Band minimum with Raman-type spin–orbit coupling, in a hexagonal lattice with plane group p3

A spin-½ particle in the infinite plane has H = p² + 0.8 p₁σy + 0.05 σz + V, where p₁ and p₂ are the components of −i∇ along ∇x and across it (on the side of ∇y), and

V = 0.2 C₁ + 0.2 C₂ + 0.1 C₃
C₁ = cos x + cos y + cos(x − y)
C₂ = sin x − sin y − sin(x − y)
C₃ = cos(3x − y) + cos(2x − 3y) + cos(x + 2y)

The coordinates are the phases bᵢ·r of the cell's reciprocal basis, so ∇² = ∂x² + ∂x∂y + ∂y², with energies in units of ħ²b₁²/2m. Reciprocal vectors G = (h, j) have integer entries, and |G|² = h² + hj + j². Bound its least energy E₁ over all Bloch vectors. Γ is the point k = 0.

Bounds are rounded outwards (lower ones down, upper ones up), and squared distances are rounded up. Percentages come from the printed numbers.

Term by term V ≥ −(0.2×3 + 0.2×3 + 0.1×3) = −1.5, and subdividing the cell proves V ≥ v = −0.97. First bound E₀, the least energy of p² + V, whose eigenfunction is positive and so fully symmetric.

function | t = p² | mean square
f₁ = 1 | 0 | 1
f₂ = cos x + cos y + cos(x − y) | 1 | 3/2
f₃ = sin x − sin y − sin(x − y) | 1 | 3/2
f₄ = cos(2x − y) + cos(x − 2y) + cos(x + y) | 3 | 3/2
f₅ = cos 2x + cos 2y + cos(2x − 2y) | 4 | 3/2
f₆ = sin 2x − sin 2y − sin(2x − 2y) | 4 | 3/2
f₇ = cos(3x − y) + cos(2x − 3y) + cos(x + 2y) | 7 | 3/2
f₈ = cos(3x − 2y) + cos(2x + y) + cos(x − 3y) | 7 | 3/2
f₉ = cos 3x + cos 3y + cos(3x − 3y) | 9 | 3/2
f₁₀ = cos(4x − 2y) + cos(2x − 4y) + cos(2x + 2y) | 12 | 3/2
f₁₁ = cos(4x − y) + cos(3x − 4y) + cos(x + 3y) | 13 | 3/2

C₁f₁ = f₂
C₂f₁ = f₃
C₃f₁ = f₇
Vf₁ = 0.2 f₂ + 0.2 f₃ + 0.1 f₇
C₁f₂ = (3/2) f₁ + f₂ + f₄ + (1/2) f₅
C₂f₂ = −f₃ + (1/2) f₆
C₃f₂ = (1/2) f₄ + (1/2) f₅ + (1/2) f₈ + (1/2) f₉ + (1/2) f₁₀ + (1/2) f₁₁
Vf₂ = 0.3 f₁ + 0.2 f₂ − 0.2 f₃ + 0.25 f₄ + 0.15 f₅ + 0.1 f₆ + 0.05 f₈ + 0.05 f₉ + 0.05 f₁₀ + 0.05 f₁₁

Orthogonal to f₁ and f₂, p² + V ≥ t + v ≥ 1 − 0.97 = 0.03. So E = −0.3 is a lower bound if the Schur complement of p² + V − E on f₁ and f₂ is nonnegative. Each other function lowers that by at most the product of its couplings over t + v − E, which leaves [[a, b], [b, c]], with
a = 0.3 − 0.06/0.33 − 0.015/6.33 ≥ 0.1158
c = 2.25 − 0.06/0.33 − 0.09375/2.33 − 0.04875/3.33 − 0.00375/6.33 − 0.00375/8.33 − 0.00375/11.33 − 0.00375/12.33 ≥ 2.0116
|b| = |0.3 + 0.06/0.33| ≤ 0.4819
As a > 0 and ac ≥ b², E₀ ≥ −0.3. From above, f₁ + u f₂ has energy (0.6 u + 1.8 u²)/(1 + 1.5 u²), and u = −0.16 gives E₀ ≤ −0.048. More functions give −0.1407 ≤ E₀ ≤ −0.1406.

Without V the least energy is min [p² − √(0.64 p² + 0.0025)] = −1049/6400, so E₁ ≥ −1.134. Multiplying the minimizing spinor plane wave by that eigenfunction gives E₁ ≤ E₀ − 1049/6400 ≤ −0.304. Completing squares, H = (p₁ + 0.4σy)² + p₂² − 0.16 + 0.05σz + V. A gauge field, even a matrix one, can't bring the kinetic energy below that of the spinor's modulus, so this diamagnetic inequality gives E₁ ≥ E₀ − 0.16 − 0.05 ≥ −0.351. Or give a share s of p² to the spin terms and the rest to V, and add the two parts' least energies. These rows include the best of s = 0.1, 0.2, …, 0.9:

s | spin part ≥ | lattice part ≥ | E₁ ≥
0.4 | −0.402 | −0.234 | −0.636
0.6 | −0.270 | −0.323 | −0.593
0.8 | −0.204 | −0.473 | −0.677

The zone is a polygon with corners (2/3, −1/3), (1/3, 1/3), (1/3, −2/3), (−1/3, 2/3), (−1/3, −1/3) and (−2/3, 1/3). Keep 146 spinor waves, and use H ≥ p² − 0.8 |p| − 1.02 on the rest, with |p| ≥ |G| − max |k|, in a Schur complement at energy 0.4, to get a lower matrix. Cut the domain into cells, and let μ be the lower matrix's least eigenvalue at k, which is at most the lowest band there. For any point c, μ − |k − c|² is concave in k, so its least value at the corners bounds the whole cell. With rounded entries, eight triangles give E₁ ≥ −0.525:

corners | μ there | c | squared distance to c | least difference
(0, 0), (−1/3, −1/3), (−2/3, 1/3) | −0.256, −0.269, −0.269 | (−0.35, 0) | 0.123, 0.106, 0.106 | −0.379
(0, 0), (−1/3, 2/3), (−2/3, 1/3) | −0.256, −0.269, −0.269 | (−0.35, 0.35) | 0.123, 0.106, 0.106 | −0.379
(1/6, 1/6), (−1/3, 2/3), (0, 0) | −0.287, −0.269, −0.256 | (−0.12, 0.35) | 0.064, 0.079, 0.095 | −0.351
(1/6, 1/6), (1/3, 1/3), (−1/3, 2/3) | −0.287, −0.269, −0.269 | (0, 0.46) | 0.065, 0.085, 0.085 | −0.354
(2/3, −1/3), (−1/3, −1/3), (0, 0) | −0.269, −0.269, −0.256 | (0.17, −0.33) | 0.246, 0.256, 0.082 | −0.525
(2/3, −1/3), (1/6, 1/6), (0, 0) | −0.269, −0.287, −0.256 | (0.35, −0.12) | 0.079, 0.064, 0.095 | −0.351
(2/3, −1/3), (1/3, −2/3), (−1/3, −1/3) | −0.269, −0.269, −0.269 | (0.17, −0.33) | 0.246, 0.086, 0.256 | −0.525
(2/3, −1/3), (1/3, 1/3), (1/6, 1/6) | −0.269, −0.269, −0.287 | (0.46, 0) | 0.085, 0.085, 0.065 | −0.354

Ritz's value at M = (−1/2, 0) gives E₁ ≤ −0.316930. The slack is the distance to the best upper bound, as a share of E₀ − E₁ ≈ 0.176. Now bisect the worst cell repeatedly, each half keeping its parent's bound if that is better. Here the corner values and distances aren't rounded.

method | E₁ ≥ | slack | time
diamagnetic | −0.351 | 19% | –
sharing, s = 0.6 | −0.593 | 157% | –
four triangles | −0.602 | 162% | 94 ms
eight triangles | −0.519 | 115% | 0.3 s
30 triangles | −0.3256 | 4.9% | 1.1 s
120 triangles | −0.316948 | 0.010% | 4.2 s

So −0.316948 ≤ E₁ ≤ −0.316930. At Γ the band is at least −0.256, so the minimum isn't there. The spin terms gain between 1.07 and 1.08 times what they do without V. At other couplings:

spin–orbit terms times | E₀ − E₁ | without V | a near-best k
0.5 | [0.062, 0.063] | 0.056 | (−0.13, 0)
1 | [0.176, 0.177] | 0.164 | (−0.50, 0)
1.5 | [0.368, 0.369] | 0.362 | (−0.50, 0)